A local energy with a node for a Coulomb-plus-linear potential in five dimensions

(a) A particle in five dimensions has H = −∇² + V with V = 2r − 16/r (ħ²/2m = 1). E₀ < E₁ < … are its levels among radial states. Bound the excited level E₁.
(b) As in (a), with V = 9r − 16/r.

Bounds are rounded outwards (lower ones down, upper ones up). Gaps and percentages come from the rounded numbers as printed.

(a) Here ∇²ψ = ψ″ + 4ψ′/r, with weight r⁴.

Let ξ = P exp(−∫W dr) have one node. States that vanish at ξ's node form a subspace of codimension one, on which Barta's argument works on each side, so E₁ ≥ inf U with U = Hξ/ξ = V + div W − W² + (2WP′ − ∇²P)/P and div W = W′ + 4W/r. W is chosen to cancel the pole, and primes mean d/dr.

Take P = r − 2/3 and W = 3. Then
  2WP′ − ∇²P = 6 − 4/r = (6/r)(r − 2/3)
  V + div W − W² = 2r − 9 − 4/r
  U = 2r − 9 + 2/r
  r(U + 5) = 2r² − 4r + 2 = 2(r − 1)² ≥ 0
so E₁ ≥ −5.

Upper bound. The eigenvalues of H on any two-dimensional subspace, its Ritz values, lie above E₀ and E₁ in turn. Take φ = e^(−3r) and the orthogonal χ = (r − 5/6)φ. Matrix elements are taken as (g, Hh) = ∫(g′h′ + Vgh). Averaging over the normalized φ², ⟨rⁿ⁺¹⟩/⟨rⁿ⟩ = (n + 5)/6, so ⟨1/r⟩ = 3/2, ⟨r⟩ = 5/6, ⟨r²⟩ = 5/6 and ⟨r³⟩ = 35/36. Then
  (φ, Hφ) = ⟨2r + 9 − 16/r⟩ = 5/3 + 9 − 24 = −40/3
  (φ, Hχ) = ⟨2r² + 22r/3 − 53/2 + 40/(3r)⟩ = 5/3 + 55/9 − 53/2 + 20 = 23/18
  (χ, Hχ) = ⟨2r³ + 17r²/3 − 641r/18 + 467/12 − 100/(9r)⟩ = 35/18 + 85/18 − 3205/108 + 467/12 − 50/3 = −41/54
  ‖χ‖² = ⟨r² − 5r/3 + 25/36⟩ = 5/6 − 25/18 + 25/36 = 5/36
The Ritz values solve (E + 40/3)(E + 82/15) = 529/45, so E₀ ≤ −47/5 − √((59/15)² + 529/45) = −47/5 − √6126/15 < −14.61 and E₁ ≤ −47/5 + √((59/15)² + 529/45) = √6126/15 − 47/5 < −4.18.

So −5.00 ≤ E₁ ≤ −4.18, a gap of 7.7% of the spacing E₁ − E₀ (10.6). Numerically (uncertified) E₁ ≈ −4.227. On the same scale the lower bound misses it by 7.3%, and the upper by 0.44%.

(b) Take P = r − 1/2 and W = 4. Then
  2WP′ − ∇²P = 8 − 4/r = (8/r)(r − 1/2)
  V + div W − W² = 9r − 16
  U = 9r − 16 + 8/r
  r(U − 7/8) = 9r² − 135r/8 + 8 = 9(r − 15/16)² + 23/256 ≥ 0
so E₁ ≥ 7/8 > 0.87.

Upper bound. Take φ = √r·e^(−4r) and the orthogonal χ = (r − 3/4)φ. Averaging over the normalized φ², ⟨rⁿ⁺¹⟩/⟨rⁿ⟩ = (n + 6)/8, so ⟨1/r²⟩ = 16/5, ⟨1/r⟩ = 8/5, ⟨r⟩ = 3/4, ⟨r²⟩ = 21/32 and ⟨r³⟩ = 21/32. Then
  (φ, Hφ) = ⟨9r + 16 − 20/r + 1/(4r²)⟩ = 27/4 + 16 − 32 + 4/5 = −169/20
  (φ, Hχ) = ⟨9r² + 37r/4 − 36 + 63/(4r) − 3/(16r²)⟩ = 189/32 + 111/16 − 36 + 126/5 − 3/5 = 231/160
  (χ, Hχ) = ⟨9r³ + 5r²/2 − 751r/16 + 189/4 − 99/(8r) + 9/(64r²)⟩ = 189/32 + 105/64 − 2253/64 + 189/4 − 99/5 + 9/20 = 39/160
  ‖χ‖² = ⟨r² − 3r/2 + 9/16⟩ = 21/32 − 9/8 + 9/16 = 3/32
The Ritz values solve (E + 169/20)(E − 13/5) = 17787/800, so E₀ ≤ −117/40 − √((221/40)² + 17787/800) < −10.18 and E₁ ≤ −117/40 + √((221/40)² + 17787/800) < 4.34.

So 0.87 ≤ E₁ ≤ 4.34, a gap of 23% of the spacing E₁ − E₀ (14.9). Numerically (uncertified) E₁ ≈ 4.088. On the same scale the lower bound misses it by 22%, and the upper by 1.7%.